A one-dimensional mixture of three Bose gases and one Fermi gas with contact repulsion

Spinless particles fill an infinite line, with ħ = 1, total density 1 and pair potentials λc δ(x − x′). We bound the ground-state energy per particle, E, at λ = 0.05, 0.1, 1 and 2.

Species | Density | Mass | c with A | c with B | c with C | c with D
A (boson) | 0.2 | 1 | 2 | 4 | 0 | 1
B (boson) | 0.2 | 1 | 4 | 5 | 3 | 0
C (boson) | 0.5 | 1 | 0 | 3 | 3 | 5
D (fermion) | 0.1 | 1 | 1 | 0 | 5 | –

Bounds on E and e(γ) are rounded outwards (lower ones down, upper ones up). Gaps come from the printed numbers.

A Lieb–Liniger gas of density n, inverse mass μ and coupling g has the energy density μn³e(γ)/2, with γ = g/(μn). Here e rises from γ at weak coupling to π²/3, and is enclosed from its integral equation, at the unrounded γ. The lowest state of any symmetry is bosonic, so this is a lower bound for any set of species that share μ and g. Split H into such pieces, where the μ's of those that hold a species add to at most its 1/mass, and the g's of those that hold a pair to at most its λc. The pieces' energies add to a lower bound. Like fermions never meet, so their coupling counts as ∞.

λ | Piece | n | μ | g | γ | e(γ) ≥ | Energy
0.05 | AB | 0.4 | 0.26 | 0.1 | 0.962 | 0.6201 | 0.00516
0.05 | BC | 0.7 | 0.738 | 0.15 | 0.290 | 0.2293 | 0.02902
0.05 | D | 0.1 | 1 | ∞ | ∞ | 3.289 | 0.00164
So E ≥ 0.0358. Unused coupling: AB 0.1, AD 0.05, CD 0.25.
0.1 | AB | 0.4 | 0.23 | 0.2 | 2.17 | 1.109 | 0.00816
0.1 | BC | 0.7 | 0.77 | 0.3 | 0.557 | 0.4001 | 0.05284
0.1 | D | 0.1 | 1 | ∞ | ∞ | 3.289 | 0.00164
So E ≥ 0.0626. Unused coupling: AB 0.2, AD 0.1, CD 0.5.
1 | AB | 0.4 | 0.012 | 0.22 | 45.8 | 3.0210 | 0.00116
1 | AD | 0.3 | 0.8 | 1 | 4.17 | 1.6180 | 0.01747
1 | BC | 0.7 | 0.988 | 2.98 | 4.31 | 1.6457 | 0.27885
1 | CD | 0.6 | 0.012 | 0.02 | 2.78 | 1.2920 | 0.00167
1 | A | 0.2 | 0.188 | 0.78 | 20.7 | 2.7415 | 0.00206
1 | D | 0.1 | 0.188 | ∞ | ∞ | 3.2898 | 0.00031
So E ≥ 0.3015. Unused coupling: AB 3.78, BB 1.8, BC 0.02, CD 4.98.
2 | AD | 0.3 | 1 | 2 | 6.67 | 2.003 | 0.02704
2 | BC | 0.7 | 1 | 6 | 8.57 | 2.198 | 0.37696
So E ≥ 0.4040. Unused coupling: AA 2, AB 8, BB 4, CD 10.

From above, a group of species shares one Lieb–Liniger wavefunction, with μ averaged over its particles and g over its pairs. Groups that overlap are independent, and add the mean field λc n n′ for each two of their species. Separate domains divide the line; n is then the density inside one, and its energy is weighted by its share.

λ | Group | Domain (share) | n | μ | g | γ | e(γ) ≤ | Energy
0.05 | A | 1 (0.56) | 5/14 | 1 | 0.1 | 0.280 | 0.2222 | 0.00283
0.05 | C | 1 (0.56) | 25/28 | 1 | 0.15 | 0.168 | 0.1407 | 0.02804
0.05 | B | 2 (0.44) | 5/11 | 1 | 0.25 | 0.550 | 0.3963 | 0.00819
0.05 | D | 2 (0.44) | 5/22 | 1 | ∞ | ∞ | 3.290 | 0.00850
So E ≤ 0.0476.
0.1 | A | 1 (0.6) | 1/3 | 1 | 0.2 | 0.600 | 0.4259 | 0.00473
0.1 | C | 1 (0.6) | 5/6 | 1 | 0.3 | 0.360 | 0.2767 | 0.04804
0.1 | B | 2 (0.4) | 0.5 | 1 | 0.5 | 1.00 | 0.6393 | 0.01598
0.1 | D | 2 (0.4) | 0.25 | 1 | ∞ | ∞ | 3.290 | 0.01028
So E ≤ 0.0791.
1 | A | 1 (0.68) | 5/17 | 1 | 2 | 6.80 | 2.020 | 0.01747
1 | C | 1 (0.68) | 25/34 | 1 | 3 | 4.08 | 1.601 | 0.21640
1 | B | 2 (0.32) | 0.625 | 1 | 5 | 8.00 | 2.147 | 0.08387
1 | D | 2 (0.32) | 5/16 | 1 | ∞ | ∞ | 3.290 | 0.01606
So E ≤ 0.3338.
2 | A | 1 (0.69) | 20/69 | 1 | 4 | 13.8 | 2.5226 | 0.02119
2 | C | 1 (0.69) | 50/69 | 1 | 6 | 8.28 | 2.1726 | 0.28521
2 | B | 2 (0.31) | 20/31 | 1 | 10 | 15.5 | 2.5909 | 0.10784
2 | D | 2 (0.31) | 10/31 | 1 | ∞ | ∞ | 3.2899 | 0.01712
So E ≤ 0.4314.

Method | λ = 0.05 | λ = 0.1 | λ = 1 | λ = 2
E ≥, pieces of one species (0.1 s per λ) | 0.0208 | 0.0356 | 0.1420 | 0.1768
E ≥, pieces of up to two species (0.1 s) | 0.0358 | 0.0626 | 0.3015 | 0.4040
E ≥, pieces of up to three species (0.09 s) | 0.0358 | 0.0626 | 0.3015 | 0.4040
E ≥, pieces of up to four species (0.08 s) | 0.0358 | 0.0626 | 0.3015 | 0.4040
E ≤, all independent | 0.0574 | 0.1087 | 0.8721 | 1.6369
E ≤, one group | 1.6450 | 1.6450 | 1.6450 | 1.6450
E ≤, all apart | 0.0960 | 0.1609 | 0.7357 | 1.0062
E ≤, best grouping | 0.0476 | 0.0791 | 0.3338 | 0.4314
best gap/upper bound | 25% | 21% | 9.7% | 6.4%